Ising model on the simple cubic lattice, with J₁, J₂, J₃ and Y

The infinite simple cubic lattice consists of the integer points (x, y, z), with metric R² = x² + y² + z². Each site has a spin σ = ±1, and H = Σ J σᵢσⱼ + Σ Y σᵢσⱼσₖσₗ, counting each pair once, with couplings labelled by symmetry class. Y acts on every image of the tetrahedron (0,0,0), (1,0,0), (1,1,0), (0,0,1) (24 per site).

class | R² | example | pairs per site
1 | 1 | (0,0,0) to (1,0,0) | 3
2 | 2 | (0,0,0) to (1,1,0) | 6
3 | 3 | (0,0,0) to (1,1,1) | 4

Bound the ground-state energy per site, E₀, for (J₁, J₂, J₃, Y) = (3, 3, −1, −1), (2, 1, 1, 1), (−10, −2, 1, 1), (3, −1, 1, 1) and (6, −3, 1, 1).

With spatial averages C = ⟨σᵢσⱼ⟩ and U = ⟨σᵢσⱼσₖσₗ⟩, the energy per site is E = 3J₁C₁ + 6J₂C₂ + 4J₃C₃ + 24YU. An inequality that holds in every state of a small cluster can be averaged over all the cluster's symmetry images. That makes it a linear constraint on these moments in any configuration, periodic or not. Below, a, b, c, … are the values on a cluster's sites, in order, and brackets give the classes of their pairs. Each step adds a constraint that the last optimum violates, and minimizes E again. The steps were picked from a wider search, with the final certificate known.

For (3, 3, −1, −1), E = 9C₁ + 18C₂ − 4C₃ − 24U. Term by term, E ≥ −55 at the moments (C₁, C₂, C₃, U) = (−1, −1, 1, 1).
On the equilateral triangle a (1,0,0), b (0,1,0), c (0,0,1) [all pairs in class 2], ⟨(a+b+c)²⟩ = 3 + 6C₂ ≥ 1, as the sum is odd, so L₁ = 1 + 3C₂ ≥ 0. It was −2 at the last optimum; now linear programming gives E ≥ −43 at (−1, −1/3, 1, 1).
On the right triangle a (0,0,0), b (1,0,0), c (0,1,0) [ab, ac in class 1; bc in 2], (a+b+c)² ≥ 1 gives L₂ = 1 + 2C₁ + C₂ ≥ 0. It was −4/3; now E ≥ −37 at (−1/3, −1/3, 1, 1).
On the tetrahedron a (0,0,0), b (1,0,0), c (1,1,0), d (0,0,1), add these lines, whose means follow the arrows:
  ab → C₁
  −cd → −C₃
  −abcd → −U
Over 2⁴ states the least sum is −1, so L₃ = 1 + C₁ − C₃ − U ≥ 0. It was −4/3; now E ≥ −95/3 at (−1/3, −1/3, −1/3, 1).
On a (0,0,0), b (1,0,0), c (0,1,0), d (0,0,1), e (1,1,1) [ab, ac, ad in 1; bc, bd, be, cd, ce, de in 2; ae in 3], ⟨(a+b+c+d+e)²⟩ = 5 + 6C₁ + 12C₂ + 2C₃ ≥ 1, so L₄ = 2 + 3C₁ + 6C₂ + C₃ ≥ 0. It was −4/3; now E ≥ −30 at (0, −1/3, 0, 1).
On a (0,0,0), b (1,0,0), c (0,1,0), d (1,1,0), e (0,0,1), add:
  bc → C₂
  −(abde + acde) → −2U
Over 2⁵ states the least sum is −1, so L₅ = 1 + C₂ − 2U ≥ 0. It was −4/3; now E ≥ −35/2 at (−1/6, −1/3, 1/2, 1/3).
On a (0,0,0), b (1,0,0), c (0,1,0), d (1,1,0), e (0,0,1), f (1,0,1), add:
  4ab + 2(ac + ae + bd + bf) − 2(cd + ef) → 8C₁
  2(ce + df) + ad + af + bc + be → 8C₂
  −4(cf + de) → −8C₃
  −2(abcf + abde) − 3(acde + acef + bcdf + bdef) → −16U
Over 2⁶ states the least sum is −8, so L₆ = 1 + C₁ + C₂ − C₃ − 2U ≥ 0. It was −2/3; now E ≥ −29/2 at (−1/2, 0, −1/2, 1/2).
On a (0,0,0), b (0,1,0), c (1,1,0), d (0,0,1), e (1,0,1), add:
  bc + de → 2C₁
  2ce + ac + ae → 4C₂
  be + cd → 2C₃
  −(abcd + abde) → −2U
Over 2⁵ states the least sum is −2, so L₇ = 1 + C₁ + 2C₂ + C₃ − U ≥ 0. It was −1/2; now E ≥ −14 at (0, −1/3, 0, 1/3).
The certificate is E + 14 = (3/4)L₄ + (23/4)L₅ + (23/4)L₆ + L₇, in which no term is negative. From above, a search of periodic cells suggests σ = −1 only at (0,0,0), (1,0,0), (0,1,0), (1,0,1), with periods (2,0,0), (0,2,0), (0,0,2) (8-site cell). Per cell 12 of 24, 32 of 48 and 16 of 32 pairs are antiparallel, which matches the optimum, so E₀ = −14.
Relative to the ordering energy (a uniformly random configuration’s energy minus this one’s), 14, the gap went 293%, 207%, 164%, 126%, 114%, 25%, 3.6%, 0, and dropping one constraint reopens it to 40% (L₅), 25% (L₆) or 3.6% (L₇). Dropping just L₄ costs nothing. For general couplings the multipliers are (8J₂ + 16Y − 3J₁ − 4J₃)/4 on L₄, (16J₂ − 15J₁ − 4J₃ − 16Y)/4 on L₅, (9J₁ − 8J₂ − 4J₃ − 16Y)/4 on L₆ and 3J₁ − 4J₂ + 4J₃ − 8Y on L₇. Varying Y alone, the proof holds for −19/16 ≤ Y ≤ −7/8. Below −19/16 the structure is beaten by σ = −1 only where x + y + z ≡ 0 mod 2 (2-site cell, rock-salt order), with moments (−1, 1, −1, 1).

For (2, 1, 1, 1), E = 6C₁ + 6C₂ + 4C₃ + 24U. With L₁ to L₇, E ≥ −92/3 at (−5/9, 1/9, −1, −1).
On (0,0,0), (1,1,0), (0,0,1) [ac in 1; ab in 2; bc in 3], (a+b+c)² ≥ 1 gives L₈ = 1 + C₁ + C₂ + C₃ ≥ 0. It was −4/9; now E ≥ −29 at (−1/2, 0, −1/2, −1).
On the tetrahedron a (0,0,0), b (1,0,0), c (1,1,0), d (0,0,1) [ab, ad, bc in 1; ac, bd in 2; cd in 3; abcd in U], ⟨(1−a)(1−b)(1−c)(1−d) + (1+a)(1+b)(1+c)(1+d)⟩ = 2 + 6C₁ + 4C₂ + 2C₃ + 2U, so L₉ = 1 + 3C₁ + 2C₂ + C₃ + U ≥ 0. It was −2; now E ≥ −80/3 at (5/9, −1/3, −1, −1).
On the sites of L₂, (b+c−a)² ≥ 1 gives L₁₀ = 1 − 2C₁ + C₂ ≥ 0. It was −4/9; now E ≥ −184/7 at (3/7, −1/7, −1, −1).
On the sites of L₆, add:
  abcf + abde + acde + acef + bcdf + bdef → 6U
Over 2⁶ states the least sum is −2, so L₁₁ = 1 + 3U ≥ 0. It was −2; now E ≥ −12 at (1/3, −1/3, −1, −1/3).
The certificate is E + 12 = (2/3)L₁ + 2L₉ + (22/3)L₁₁ + 2(1 + C₃). Take σ = −1 only where z ≡ 0 mod 2 (2-site cell). Per cell 2 of 6, 8 of 12 and 8 of 8 pairs are antiparallel, which matches the optimum, so E₀ = −12.
Relative to the ordering energy, 12, the gap went 156%, 142%, 122%, 119%, 0, and dropping one constraint reopens it to 8.3% (L₉) or 119% (L₁₁). Dropping just L₁ costs nothing. The simpler choice of σ = +1 everywhere has moments (1, 1, 1, 1), so the certificate's nonzero terms are L₁ = 4, L₉ = 8, L₁₁ = 4 and 1 + C₃ = 2, and it lies (2/3)·4 + 2·8 + (22/3)·4 + 2·2 = 52 above the lower bound.

For (−10, −2, 1, 1), E = −30C₁ − 12C₂ + 4C₃ + 24U. With L₁ to L₁₁, E ≥ −54 at (1, 1, −1, −1/3).
On the sites of L₈, (b+c−a)² ≥ 1 gives L₁₂ = 1 − C₁ − C₂ + C₃ ≥ 0. It was −2; now E ≥ −46 at (1, 1, 1, −1/3).
On the sites of L₉, ⟨(1−a)(1+b)(1−c)(1+d) + (1+a)(1−b)(1+c)(1−d)⟩ = 2 − 6C₁ + 4C₂ − 2C₃ + 2U, so L₁₃ = 1 − 3C₁ + 2C₂ − C₃ + U ≥ 0. It was −4/3; now E ≥ −112/3 at (2/3, 1, 2/3, −1/3).
On the sites of L₉, ⟨(1−a)(1−b)(1+c)(1+d) + (1+a)(1+b)(1−c)(1−d)⟩ = 2 − 2C₁ − 4C₂ + 2C₃ + 2U, so L₁₄ = 1 − C₁ − 2C₂ + C₃ + U ≥ 0. It was −4/3; now E ≥ −22 at (1/3, 2/3, 1, −1/3).
On the sites of L₉, ⟨(1−a)(1+b)(1+c)(1−d) + (1+a)(1−b)(1−c)(1+d)⟩ = 2 + 2C₁ − 4C₂ − 2C₃ + 2U, so L₁₅ = 1 + C₁ − 2C₂ − C₃ + U ≥ 0. It was −4/3; now E ≥ −62/3 at (1/3, 1/3, 1/3, −1/3).
On the cube a (0,0,0), b (1,0,0), c (0,1,0), d (1,1,0), e (0,0,1), f (1,0,1), g (0,1,1), k (1,1,1), add:
  −(ab + ac + ae + bd + bf + cd + cg + dk + ef + eg + fk + gk) → −12C₁
  −(ak + bg + cf + de) → −4C₃
  abcf + abcg + abde + abdk + abeg + abfk + acde + acdk + acef + acgk + aefk + aegk + bcdf + bcdg + bdef + bdgk + befg + bfgk + cdeg + cdfk + cefg + cfgk + defk + degk → 24U
Over 2⁸ states the least sum is −8, so L₁₆ = 2 − 3C₁ − C₃ + 6U ≥ 0. It was −4/3; now E ≥ −19 at (1/2, 1/2, 1/2, 0).
The certificate is E + 19 = (21/4)L₁₃ + (87/8)L₁₄ + (3/8)L₁₅ + (5/4)L₁₆. Take σ = +1 only at (0,0,0), with periods (2,0,0), (0,2,0), (0,0,2) (8-site cell). Per cell 6 of 24, 12 of 48 and 8 of 32 pairs are antiparallel, which matches the optimum, so E₀ = −19.
Relative to the ordering energy, 19, the gap went 184%, 142%, 96%, 16%, 8.8%, 0, and dropping one constraint reopens it to 22% (L₁₃), 35% (L₁₄), 1.8% (L₁₅) or 8.8% (L₁₆). As C₁ = 1/2 − (3/8)L₁₃ − (5/16)L₁₄ − (1/16)L₁₅ + (1/8)L₁₆, any configuration within ε of E₀ has 1/2 − (1/6)ε ≤ C₁ ≤ 1/2 + (1/10)ε.

For (3, −1, 1, 1), E = 9C₁ − 6C₂ + 4C₃ + 24U. With L₁ to L₁₆, E ≥ −43/3 at (−1/3, 1/3, −1/3, −1/3).
On a (0,0,0), b (1,0,0), c (0,1,0), d (1,1,0), e (0,0,1), f (1,0,1), g (0,1,1), add:
  2(ab + ac + ae + bd + bf + cd + cg + ef + eg) → 18C₁
  2(ad + af + ag) → 6C₂
  2(bg + cf + de) → 6C₃
  3(bcdf + bcdg + bdef + befg + cdeg + cefg) + 2(abcf + abcg + abde + abeg + acde + acef) → 30U
Over 2⁷ states the least sum is −12, so L₁₇ = 2 + 3C₁ + C₂ + C₃ + 5U ≥ 0. It was −2/3; now E ≥ −73/6 at (−1/6, 1/3, −1/6, −1/3).
On the sites of L₁₆, add:
  ab + ac + ae + bd + bf + cd + cg + dk + ef + eg + fk + gk → 12C₁
  ak + bg + cf + de → 4C₃
  abcf + abcg + abde + abdk + abeg + abfk + acde + acdk + acef + acgk + aefk + aegk + bcdf + bcdg + bdef + bdgk + befg + bfgk + cdeg + cdfk + cefg + cfgk + defk + degk → 24U
Over 2⁸ states the least sum is −8, so L₁₈ = 2 + 3C₁ + C₃ + 6U ≥ 0. It was −2/3; now E ≥ −10 at (0, 1/3, 0, −1/3).
The certificate is E + 10 = (15/8)L₁₄ + (9/8)L₁₅ + (1/8)L₁₆ + (27/8)L₁₈. Take σ = +1 only where 2x + 2y + z ≡ 0 mod 4 (4-site cell). Per cell 6 of 12, 8 of 24 and 8 of 16 pairs are antiparallel, which matches the optimum, so E₀ = −10.
Relative to the ordering energy, 10, the gap went 43%, 22%, 0, and dropping one constraint reopens it to 17% (L₁₄), 30% (L₁₅) or 22% (L₁₈). Dropping just L₁₆ costs nothing. For general couplings the multipliers are (12J₃ − 3J₁ − 12J₂)/8 on L₁₄, (3J₁ − 12J₂ − 12J₃)/8 on L₁₅, (2J₂ + 16Y − 3J₁ − 4J₃)/8 on L₁₆ and (3J₁ + 2J₂ + 4J₃ + 16Y)/8 on L₁₈. Varying Y alone, the proof holds for Y ≥ 15/16. Below 15/16 the structure is beaten by σ = −1 only at (0,0,0), (1,1,0), (1,0,1), with periods (2,0,0), (0,2,0), (0,0,2) (8-site cell), with moments (−1/2, 1/2, −1/2, 0).

For (6, −3, 1, 1), E = 18C₁ − 18C₂ + 4C₃ + 24U. With L₁ to L₁₈, E ≥ −20 at (−1/2, 1/2, −1/2, 0).
The certificate is E + 20 = (9/2)L₉ + 6L₁₄ + (15/2)L₁₅ + L₁₈. Take σ = −1 only at (0,0,0), (1,1,0), (1,0,1), with periods (2,0,0), (0,2,0), (0,0,2) (8-site cell). Per cell 18 of 24, 12 of 48 and 24 of 32 pairs are antiparallel, which matches the optimum, so E₀ = −20.
Relative to the ordering energy, 20, dropping one constraint reopens the gap to 18% (L₉), 18% (L₁₄), 60% (L₁₅) or 2.9% (L₁₈). As C₂ = 1/2 − (1/8)L₉ − (5/16)L₁₄ − (5/16)L₁₅ + (1/8)L₁₈, any configuration within ε of E₀ has 1/2 − (5/96)ε ≤ C₂ ≤ 1/2 + (1/8)ε.

The searches whose results were kept took 3 s.